Coupled CH₃ and CD₃ tops in 3,4-dimethylthiophene

In 3,4-dimethylthiophene (SMILES Cc1cscc1C), top 1 is a CH₃ on C and top 2 a CD₃ on C. Let φᵢ be top i's angle from the potential's minimum, right-handed about the bond that points out to it. With pᵢ = −i∂/∂φᵢ, yᵢ = 1 − cos 3φᵢ and sᵢ = sin 3φᵢ, the model on the torus is, in cm⁻¹,

H = 5.39p₁² + 2.75p₂² + 0.12p₁p₂ + 192y₁ + 192y₂ + 29y₁y₂ − 21s₁s₂.

The potential was fitted to MP2/def2-TZVP energies of relaxed structures (rms error 4 cm⁻¹), and the kinetic terms come from the moments of inertia; the rounded numbers define H. Each pᵢ is conserved modulo 3. Let E(σ₁,σ₂) be the lowest level with pᵢ ≡ σᵢ, and bound E(0,0), E(1,0), E(0,1), E(1,1) and E(1,−1) well enough to order them. All claims are about this model, not about experiment.

Bounds, including derived ones and the separated tops' levels, are rounded outwards (lower ones down, upper ones up), unless marked ≈. The percentage comes from the printed numbers.

First separate the tops, using 0.12p₁p₂ ≥ −0.06(p₁² + p₂²), 29y₁y₂ ≥ 0 and −21s₁s₂ ≥ −10.5(s₁² + s₂²). Then H ≥ h₁ + h₂, with h₁ = 5.33p₁² + 192y₁ − 10.5s₁² and h₂ = 2.69p₂² + 192y₂ − 10.5s₂². Plane waves with a bounded tail give their two lowest levels from below: h₁ has 61.844 and 180.532 for σ = 0, and 61.858 and 180.114 for σ = ±1; h₂ has 44.436 and 130.899 for σ = 0, and 44.436 and 130.893 for σ = ±1. The sum of the two tops' lowest levels bounds a sector's lowest level. The smaller sum with one top excited, β, bounds its next level.

sector | separable bound | β
(0,0) | 106.28 | 192.743
(1,0) | 106.294 | 192.757
(0,1) | 106.28 | 192.737
(1,1) | 106.294 | 192.751
(1,−1) | 106.294 | 192.751

Against the upper bound E(0,0) ≤ 112.685406 found below, this is 6.41 too low (5.7% of E(0,0), in 400 ms), whereas the product state closest to the last Ritz vector below gives E(0,0) ≤ 112.84, 0.15 higher. Switching on one coupling at a time (uncertified), 0.12p₁p₂ moves the level by −0.0032 and leaves a slack of 0.84; 29y₁y₂ moves the level by 0.65 and leaves a slack of 0.65; −21s₁s₂ moves the level by −0.11 and leaves a slack of 5.0.

In waves with pᵢ = σᵢ + 3kᵢ, the diagonal is the kinetic energy plus 413, and the elements for a step in (p₁, p₂) are −110.5 for ±(3, 0), −110.5 for ±(0, 3), 12.5 for ±(3, 3) and 2 for ±(3, −3). Keep |kᵢ| ≤ M. The Ritz vector's mean and variance, evaluated exactly, go into Temple's inequality with β. In the table it first beats the separable bound at M = 3, where it is 112.8282 − 77.871/(192.743 − 112.8282) ≈ 111.854 for E(0,0). Differences between sectors are taken before the levels' bounds are rounded.

M | E(0,0) | E(1,0) − E(0,0) | E(0,1) − E(0,0) | E(1,1) − E(1,−1) | time
1 | [−53, 149] | [−218, 205] | [−211, 204] | [−233, 233] | –
2 | [100, 116] | [−17, 16] | [−16, 16] | [−19, 19] | 10 ms
3 | [111.85, 112.83] | [−1.1, 1.1] | [−1.3, 1.1] | [−1.5, 1.5] | 30 ms
4 | [112.657, 112.689] | [−0.023, 0.044] | [−0.052, 0.035] | [−0.06, 0.06] | 50 ms
5 | [112.68492, 112.68545] | [0.0113, 0.0125] | [−0.0010, 0.0007] | [−0.0012, 0.0012] | 70 ms
6 | [112.685400, 112.685406] | [0.011896, 0.011907] | [0.000092, 0.000111] | [−1.3×10⁻⁵, 1.3×10⁻⁵] | 100 ms
7 | [112.685405, 112.685406] | [0.011901, 0.011902] | [0.00010479, 0.00010490] | [−8×10⁻⁸, 9×10⁻⁸] | 200 ms
8 | [112.685405, 112.685406] | [0.011901, 0.011902] | [0.00010486, 0.00010487] | [2.08×10⁻⁹, 2.69×10⁻⁹] | 200 ms
9 | [112.685405, 112.685406] | [0.011901, 0.011902] | [0.00010486, 0.00010487] | [2.3856×10⁻⁹, 2.3872×10⁻⁹] | 300 ms

The sign of E(1,0) − E(0,0) is fixed at M = 5, the sign of E(0,1) − E(0,0) is fixed at M = 6 and the sign of E(1,1) − E(1,−1) is fixed at M = 8. The last row's bounds also put E(1,0) − E(0,1) in [0.011796, 0.011797] and E(1,−1) − E(1,0) in [0.00010488, 0.00010489], so the order in 3,4-dimethylthiophene is E(0,0) < E(0,1) < E(1,0) < E(1,−1) < E(1,1). The splitting E(1,0) − E(0,0) is 356.78 to 356.82 MHz. For independent tops the splittings would add; here the mean of E(1,±1) departs from that by an amount in [2.22×10⁻⁸, 2.23×10⁻⁸]. Alone, and uncertified, 0.12p₁p₂ would make E(1,1) − E(1,−1) equal to 9.7×10⁻⁹, and −21s₁s₂ to 4.7×10⁻¹¹.

Gaps and ratios use the printed bounds unless stated. Intermediate decimals and uncertified values are each rounded from full precision. The conclusions use the row M = 9.